Is there a gap in a chain of 3 species with biased exchange?

Each site of an infinite chain has the states |0⟩, |1⟩, |2⟩, and H = Σhᵢ, where hᵢ acts on 2 consecutive sites as 2P₁ + P₂ + P₃ + (1/4)P₄, with orthogonal projectors on
P₁: |01⟩ − 2|10⟩
P₂: |02⟩ − 4|20⟩
P₃: 2|12⟩ − 3|21⟩
P₄: the span of |11⟩, |22⟩
Bound Δ, the infimum of the positive spectrum over all finite defects and domain walls between zero-energy states.

All bounds are rounded outwards (lower ones down, upper ones up). The percentage after “at least” comes from the printed bounds, and is rounded down.

The moves conserve the counts N(1) and N(2). Up to period 3, the repeating pattern on which no term acts is 0.

Upper bounds. H maps a finite defect in such patterns only to other shapes and positions of it, and any positive level among these is at least Δ (z is the Bloch phase per step, tried at ±1). A search of hundreds of defects for low levels gave these examples:
- …000 2 000… only hops, in steps of 1. On it 17H = 17 − 4z − 4z⁻¹. At z = 1 this is 9/17.
- …000 1 000… only hops, in steps of 1. On it 5H = 10 − 4z − 4z⁻¹. At z = 1 this is 2/5.

On 3 sites, h₁+h₂ splits the strings on which it acts into connected classes:
001 010 100: [[2,−4,0], [−4,10,−4], [0,−4,8]]/5, eigenvalues 0, 6/5, 14/5
002 020 200: [[1,−4,0], [−4,17,−4], [0,−4,16]]/17, eigenvalues 0, 13/17, 21/17
011 101 110: [[13,−16,0], [−16,40,−16], [0,−16,37]]/20, characteristic polynomial 400x³ − 1800x² + 1969x − 322, eigenvalues 0.198, 1.41, 2.90
012 021 102 120 201 210: [[782,−510,−884,0,0,0], [−510,830,0,0,−260,0], [−884,0,1833,−260,0,0], [0,0,−260,1380,0,−510], [0,−260,0,0,1482,−884], [0,0,0,−510,−884,2533]]/1105, eigenvalues 0, 0.716, 0.902, 1.34, 2.18, …
022 202 220: [[21,−16,0], [−16,68,−16], [0,−16,81]]/68, characteristic polynomial 4624x³ − 11560x² + 8125x − 1317, eigenvalues 0.231, 0.902, 1.37
111 (and 1 more with this spectrum): 1/2
112 121 211 (and 1 more with this spectrum): [[29,−24,0], [−24,52,−24], [0,−24,49]]/52, characteristic polynomial 2704x³ − 6760x² + 4325x − 557, eigenvalues 0.172, 0.770, 1.56

Lower bounds. Let εₘ be the least nonzero level of m consecutive terms with open ends. Terms more than 1 apart commute, so their products are ≥ 0, and ‖h‖ ≤ 2. Squaring the block and adding its translates, as Knabe did, then gives Δ ≥ (mεₘ − 2)/(m − 1), which no length below makes positive. A semidefinite program also finds a γ for which H² − γH splits into positive m-term pieces and positive distant products, so Δ ≥ γ.
m | largest matrix | εₘ ≥ | in the class of | unknowns in the program | γ | seconds
2 | 6 | 0.1717 | 112 | 5 | 0.0716 | 0.06
3 | 12 | 0.1426 | 0112 | 47 | 0.399999 | 0.09
4 | 30 | 0.1343 | 00112 | – | not run | 0.03
5 | 90 | 0.1318 | 000112 | – | not run | 0.05
6 | 210 | 0.1310 | 0000112 | – | not run | 0.2

A short certificate, checked exactly, is M = (227/256){h₁,h₂} + (29/256){h₂,h₃} + {h₁,h₃} + ΣᵢΣ_P aᵢ(P) g(P) Pᵢ ≥ 0, where h = Σg(P) P:
projector | g | a₁, a₂, a₃ | g − Σa
P₁ | 2 | 227/320, 4/5, 29/320 | 2/5
P₂ | 1 | 1/3, 1/4, 1/60 | 2/5
P₃ | 1 | 0, 1/2, 1/10 | 2/5
P₄ | 1/4 | −3/8, 1/5, 1/40 | 2/5
The anticommutators have total weight 1 at each distance up to 2, as in H², and farther terms commute and have products ≥ 0. So the translates of M add up to at most H² − (2/5)H, and Δ ≥ 2/5. On the tightest classes of connected states on which a term acts, M is
0001 0010 0100 1000: [[29,−87,58,0], [−87,488,−855,454], [58,−855,2159,−1362], [0,454,−1362,908]]/800, eigenvalues 0 (×2), 0.282, 4.20
0011 0101 0110 1001 1010 1100: eigenvalues 0.000928, 0.0313, 0.420, 1.40, …
the 12 strings connected to 0112: eigenvalues 0.00245, 0.0646, 0.134, 0.314, …
1112 1121 1211 2111: eigenvalues 0.00143, 0.206, 0.649, 1.72
1222 2122 2212 2221: eigenvalues 0.00202, 0.212, 0.658, 1.70

The certificate meets the last defect's level, so Δ = 2/5 exactly. The level ε₆ ≤ 0.1311, with <1, <1, 2, 8, 71, 19% of its energy on successive terms, lies at least 67% below Δ: the ends put it inside the bulk gap.